Two strictly correlated electrons in a dot of 16 squares

In the continuous plane, the density ρ is constant on unit squares, listed with their lowest corners: A (1,0) 0.1, B (0,1) 0.1, C (1,1) 0.1, D (2,1) 0.1, E (0,2) 0.1, F (1,2) 0.1, G (2,2) 0.1, H (3,2) 0.1, J (4,2) 0.1, K (0,3) 0.1, L (1,3) 0.1, M (2,3) 0.1, P (3,3) 0.2, Q (0,4) 0.2, R (1,4) 0.2, Y (2,4) 0.2. Pairs at distance d repel with w = 1/d. V is the least mean repulsion of any plan, a joint distribution of the 2 positions with density ρ.

Bounds on V are rounded outwards (lower ones down, upper ones up). Gaps come from the printed numbers.

With ∫rρ = (3.9, 6.2) and ∫r²ρ ≈ 32.733, the mean d² of a pair is at most 2(32.733 − 53.65/2) ≈ 11.82, which would need a fixed centre of mass. As w is falling and convex in d², V ≥ 0.290.

A plan on cell centres becomes a continuous one, with the same distances, when all particles slide together across their cells. This one gives V ≤ 0.328:
probability | cells | d² | repulsion, rounded
0.1 | AR | 16 | 0.250
0.1 | BM | 8 | 0.354
0.1 | CY | 10 | 0.316
0.1 | DR | 10 | 0.316
0.1 | EP | 10 | 0.316
0.1 | FY | 5 | 0.447
0.1 | GQ | 8 | 0.354
0.1 | HQ | 13 | 0.277
0.1 | JL | 10 | 0.316
0.1 | KP | 9 | 0.333

For a lower bound, take any plan and round each coordinate up or down at random, independently and without bias, to a mesh of spacing h. That adds a variance of h²/6 on average, so if w″ ≤ κ the repulsion rises by at most κh²/6 for each pair and axis, or κh²/3 in all. Lowering 1/d to (3c² − d²)/(2c³) for d < c makes κ = 2/c³. Whatever the plan, each cell's weight goes equally to its corners, giving node occupations m. So for any potential u on the nodes, the rounded plan costs at least the mesh bound, Σmu + min(repulsion − Σu), minimized over all their configurations. For h = 1 and c = 3.2, with an optimal u rounded:
y = 0, x = 1, 2: m = 0.025, 0.025; u = 0, 0.007
y = 1, x = 0, 1, 2, 3: m = 0.025, 0.075, 0.075, 0.025; u = 0.032, 0.074, 0.084, 0.057
y = 2, x = 0, 1, 2, 3, 4, 5: m = 0.05, 0.1, 0.1, 0.075, 0.05, 0.025; u = 0.074, 0.143, 0.165, 0.126, 0.057, 0.003
y = 3, x = 0, 1, 2, 3, 4, 5: m = 0.05, 0.1, 0.1, 0.125, 0.1, 0.025; u = 0.1, 0.182, 0.207, 0.169, 0.096, 0.014
y = 4, x = 0, 1, 2, 3, 4: m = 0.075, 0.15, 0.15, 0.125, 0.05; u = 0.093, 0.167, 0.189, 0.15, 0.081
y = 5, x = 0, 1, 2, 3: m = 0.05, 0.1, 0.1, 0.05; u = 0.054, 0.097, 0.112, 0.081
Rounded down, Σmu is 0.2469 and the minimum is 0.0531, with particles at (1, 1) and (2, 4).

Finer meshes, with upper bounds from sliding plans across cells of side h (the best of which stands for V in gap/V), give
h | nodes | c | mesh bound | κh²/3, rounded up | V ≥ | V ≤ | gap/V | time
1 | 27 | 3.2 | 0.300 | 0.021 | 0.279 | 0.328 | 16% | 0.03 s
1/2 | 85 | 3.1 | 0.3074 | 0.0056 | 0.3018 | 0.3184 | 5.3% | 0.03 s
1/3 | 175 | 2.9 | 0.3111 | 0.0031 | 0.3080 | 0.3162 | 2.6% | 0.08 s
1/4 | 297 | 2.9 | 0.3116 | 0.0018 | 0.3098 | 0.3154 | 1.8% | 0.2 s
1/6 | 637 | 2.8 | 0.31286 | 0.00085 | 0.31201 | 0.31480 | 0.89% | 0.7 s
1/8 | 1105 | 2.8 | 0.31297 | 0.00048 | 0.31249 | 0.31462 | 0.68% | 2 s

Averages over the finest plan (uncertified):
one electron in | its partner's position | distance
A, around (1.5, 0.5) | (2.0, 3.9) | 3.5
B, around (0.5, 1.5) | (2.6, 3.9) | 3.3
C, around (1.5, 1.5) | (2.2, 4.6) | 3.2
D, around (2.5, 1.5) | (1.4, 4.5) | 3.2
E, around (0.5, 2.5) | (3.3, 3.7) | 3.1
F, around (1.5, 2.5) | (3.0, 4.4) | 2.9
G, around (2.5, 2.5) | (0.6, 4.7) | 3.0
H, around (3.5, 2.5) | (0.7, 4.2) | 3.3
J, around (4.5, 2.5) | (1.4, 3.4) | 3.3
K, around (0.5, 3.5) | (3.7, 3.1) | 3.2
L, around (1.5, 3.5) | (3.8, 1.9) | 3.3
M, around (2.5, 3.5) | (0.4, 1.9) | 3.2
P, around (3.5, 3.5) | (0.5, 3.0) | 3.1
Q, around (0.5, 4.5) | (2.9, 2.6) | 3.1
R, around (1.5, 4.5) | (2.4, 1.5) | 3.2
Y, around (2.5, 4.5) | (1.2, 1.7) | 3.2